Bounds on Be₂H⁷⁺ (line, R = 0.8 bohr) carried over from other molecules

Two electrons move in the continuum around fixed nuclei: Be(1), H and Be(2) lie on a line in that order, with spacing R, where R = 0.8. In atomic units Ĥ = h₁ + h₂ + 1/r₁₂, with h = −∇²/2 − 4/r_Be(1) − 1/r_H − 4/r_Be(2). Energies omit the nuclear repulsion, 2·4/0.8 + 16/1.6 = 20. The point group is D∞h, of whose rotations about the z axis only multiples of 45° are used to sort the states. How well do certified results for other charges and sizes bound the energy E of its lowest singlet and triplet, with no new integral?

Bounds are rounded outwards (lower ones down, upper ones up), with L/κ and its weighted sum rounded down and the cost of missing charge up. Percentages come from the printed numbers.

Let another molecule have the certified lower bound L, and fit on some of these centres when enlarged κ times. Scaling gives κT − ΣZ/r + 1/r₁₂ ≥ L/κ with its charges Z, where T is the kinetic energy. Averaging over equivalent placings shares those charges out. From a library of solved molecules of comparable charge and size, a linear program picks some, with weights w that use no more repulsion than Ĥ has (Σw ≤ 1), and leave a share t = 1 − Σwκ ≥ 0 of T. If charges totalling z are missing once w is rounded down, they and tT are bounded like a hydrogenic atom, which costs z²/t for singlets and 5z²/(8t) for triplets. Then E is at least Σ wL/κ less that cost. Each row names a molecule, its charges and the centres that it is put on, and κ is the first two centres' distance here over that in the molecule (rounded up if irrational).

singlets of diatomics | L | κ | Z at Be(1) | Z at H | L/κ | w
Li₂⁴⁺ (3, 3) on Be(1), H | −13.512 | 0.8/1.25 = 0.64 | 1.5 | 3 | −21.113 | 1/3
Li₂⁴⁺ (3, 3) on Be(1), Be(2) | −11.539 | 1.6/2 = 0.8 | 3 | 0 | −14.424 | 7/36
C₂¹⁰⁺ (6, 6) on Be(1), Be(2) | −44.857 | 1.6/1.25 = 1.28 | 6 | 0 | −35.045 | 7/18
N₂¹²⁺ (7, 7) on Be(1), Be(2) | −62.137 | 1.6/1 = 1.6 | 7 | 0 | −38.836 | 1/12
weighted sum |  | 1 | 4 | 1 | −26.7073 | 1

No charge is missing, so E ≥ −26.7073.

singlets of up to three centres | L | κ | Z at Be(1) | Z at H | L/κ | w
Li₂H⁵⁺ (3, 1, 3) on Be(1), H, Be(2) | −13.697 | 0.8/1 = 0.8 | 3 | 1 | −17.122 | 2/3
Be₂Li⁹⁺ (4, 3, 4) on Be(1), H, Be(2) | −29.642 | 0.8/0.8 = 1 | 4 | 3 | −29.642 | 1/9
N₂¹²⁺ (7, 7) on Be(1), Be(2) | −62.137 | 1.6/1 = 1.6 | 7 | 0 | −38.836 | 2/9
weighted sum |  | 1 | 4 | 1 | −23.3385 | 1

No charge is missing, so E ≥ −23.3385. From above, the library's best singlet trial function for this shape, that of Li₂H⁵⁺ (3, 1, 3) on Be(1), H, Be(2), with κ = 0.8, has T ≤ 8.307, 1/r₁₂ ≤ 0.632 and Σ1/r ≥ 3.389 at Be(1)/Be(2) and 2.295 at H, so E ≤ 8.307/0.8² + (0.632 − 8·3.389 − 2.295)/0.8 ≤ −22.989.

triplets of diatomics | L | κ | Z at Be(1) | Z at H | L/κ | w
LiHe³⁺ (3, 2) on H, Be(1) | −9.062 | 0.8/1.5 = 8/15 | 1 | 3 | −16.992 | 1/3
Li₂⁴⁺ (3, 3) on Be(1), Be(2) | −11.508 | 1.6/2 = 0.8 | 3 | 0 | −14.385 | 0.15
C₂¹⁰⁺ (6, 6) on Be(1), Be(2) | −44.837 | 1.6/1.25 = 1.28 | 6 | 0 | −35.029 | 10/27
N₂¹²⁺ (7, 7) on Be(1), Be(2) | −62.065 | 1.6/1 = 1.6 | 7 | 0 | −38.791 | 5/36
weighted sum |  | 671/675 | 179/45 | 1 | −26.1831 | 134/135

With z = 2·1/45 and t = 4/675, E ≥ −26.1831 − 0.2084 = −26.3915.

triplets of up to three centres | L | κ | Z at Be(1) | Z at H | L/κ | w
Li₂H⁵⁺ (3, 1, 3) on Be(1), H, Be(2) | −13.607 | 0.8/1 = 0.8 | 3 | 1 | −17.009 | 2/3
Be₂Li⁹⁺ (4, 3, 4) on Be(1), H, Be(2) | −28.916 | 0.8/0.8 = 1 | 4 | 3 | −28.916 | 1/9
N₂¹²⁺ (7, 7) on Be(1), Be(2) | −62.065 | 1.6/1 = 1.6 | 7 | 0 | −38.791 | 2/9
weighted sum |  | 1 | 4 | 1 | −23.1725 | 1

No charge is missing, so E ≥ −23.1725. From above, the library's best triplet trial function for this shape, that of Li₂H⁵⁺ (3, 1, 3) on Be(1), H, Be(2), with κ = 0.8, has T ≤ 8.943, 1/r₁₂ ≤ 0.549 and Σ1/r ≥ 3.485 at Be(1)/Be(2) and 2.187 at H, so E ≤ 8.943/0.8² + (0.549 − 8·3.485 − 2.187)/0.8 ≤ −22.924.

Solving this system directly shows the losses. In brackets is each bound's distance from the direct upper bound, relative to the ionization energy (the ion's ground energy, from a separate trial function, less this level's upper bound: −12.026 + 23.083 = 11.057 for ¹Σg⁺, −12.026 + 22.995 = 10.969 for ³Σu⁺):

spin | direct enclosure | direct, without electron repulsion | carried lower bounds | carried upper bound
singlet | [−23.0833789, −23.0833394] | −24.056 (8.8%) | −26.7073 (33%), −23.3385 (2.3%) | −22.989 (0.85%)
triplet | [−22.9952569, −22.9952344] | −23.675 (6.2%) | −26.3915 (31%), −23.1725 (1.6%) | −22.924 (0.65%)